The magnetization curve of the spin-1 Heisenberg comb with single-ion anisotropy

Each cell n ∈ ℤ has spins aₙ and bₙ of length 1 (ħ = 1), and

H = H₀ − h Sᶻ_total, with H₀ = Σₙ [aₙ·aₙ₊₁ + 2 aₙ·bₙ + 0.25 [(aᶻₙ)² + (bᶻₙ)²]].

Bound M, the ground state's Sᶻ per cell, for h ≥ 0.

Bounds on energies, M and h are rounded outwards (lower ones down, upper ones up). Widths come from the printed bounds.

Let e(h) be the ground-state energy per cell. At h = 1.2, the translates of

K = 0.6 a₁·a₂ + 0.4 a₂·a₃ + 0.6 a₁·b₁ + 1.4 a₂·b₂ + 0.35 (aᶻ₂)² − 0.1 (aᶻ₃)² + 0.2 (bᶻ₁)² + 0.05 (bᶻ₂)² − 0.4 aᶻ₁ − 0.8 aᶻ₂ − 0.4 bᶻ₁ − 0.8 bᶻ₂

add up to H. The lowest sectors of K begin at −4.099 for total Sᶻ = −1 (45 states), −4.249 for 0 (51), −4.278 for 1 (45) and −4.207 for 2 (30). So e(1.2) ≥ −4.278.

Below, L ≤ e comes in the same way from clusters of up to seven spins, with optimized weights. These are separate certificates, which are not printed, and L(1.2) = −4.193 improves on the bound from K. A matrix-product state with ⟨H₀⟩ ≤ ε and magnetization m (both rounded safely) gives e ≤ U = ε − hm, rounded up. Reversing all spins shows that M ≥ 0 for h > 0. A ground state at h is a trial state at h′, so (h′ − h)M ≤ U(h) − L(h′), and the best h′ on each side gives the last column. A cluster certificate proves M = 2 for h > 7.079.

h | ε | m | U | L | proved M
0 | −4.0238 | 0 | −4.0238 | −4.061 | within ±0.11
0.6 | −4.0238 | 0 | −4.0238 | −4.084 | 0 to 0.29
1.2 | −3.7711 | 0.2899 | −4.1189 | −4.193 | 0.05 to 0.54
1.8 | −3.4751 | 0.4892 | −4.3556 | −4.441 | 0.27 to 0.71
2.4 | −3.1353 | 0.6513 | −4.6984 | −4.777 | 0.42 to 0.87
3 | −2.69 | 0.816 | −5.138 | −5.218 | 0.60 to 1.03
3.6 | −2.1014 | 0.9938 | −5.679 | −5.753 | 0.76 to 1.18
4.2 | −1.5717 | 1.1276 | −6.3076 | −6.383 | 0.92 to 1.33
4.8 | −0.8351 | 1.2913 | −7.0333 | −7.101 | 1.08 to 1.49
5.4 | −0.0269 | 1.4498 | −7.8558 | −7.924 | 1.25 to 1.61
6 | 0.8327 | 1.6007 | −8.7715 | −8.816 | 1.41 to 1.76
6.6 | 1.7976 | 1.7537 | −9.7768 | −9.825 | 1.60 to 1.88
7.2 | 3.5 | 2 | −10.9 | −10.9 | 2

The trial states stay at m ≈ 0 from h = 0 to 0.6, but with U − L up to 0.0602 there, M is held only loosely. The trial state at h = 0 has, averaged over n, ⟨aₙ·aₙ₊₁⟩ = −0.677, ⟨aₙ·bₙ⟩ = −1.829, ⟨(aᶻₙ)²⟩ = 0.625 and ⟨(bᶻₙ)²⟩ = 0.618.

At h = 0.6, the rows 0 and 1.2 give (−4.061 + 4.0238)/0.6 ≤ M ≤ (−4.0238 + 4.193)/0.6. That interval depends on the cluster (a run of sites in the order a₁, b₁, a₂, …) as follows. The row a₁…a₃ beats the −4.278 of K on the same cluster, because K has simple weights in place of the optimal ones.

best of up to three clusters of each length, by the sum of both L | L(0) | L(1.2) | M(0.6) | width, as a part of saturation | time
a₁b₁a₂ | −4.325 | −4.554 | 0 to 0.89 | 45% | 0.07 s
a₁…b₂ | −4.324 | −4.447 | 0 to 0.71 | 36% | 0.08 s
a₁…a₃ | −4.104 | −4.261 | 0 to 0.40 | 20% | 0.5 s
a₁…b₃ | −4.103 | −4.245 | 0 to 0.37 | 19% | 1 s
first table (up to 7 spins) | −4.061 | −4.193 | 0 to 0.29 | 15% | 2 s

The rounded table can't prove an exactly flat plateau, but it limits how wide one can be. A state of magnetization M has ⟨H₀⟩ ≥ L + hM for every row of the first table. To be a ground state it must lie at or below every trial energy, which is possible only between the fields listed here for chosen values of M.

M | ⟨H₀⟩ ≥ | lowest h | highest h
0 | −4.061 | 0 | (−3.7711 + 4.061)/0.2899 ≤ 1.00
1 | −2.153 | (−2.153 + 2.69)/(1 − 0.816) ≥ 2.91 | (−0.8351 + 2.153)/(1.2913 − 1) ≤ 4.53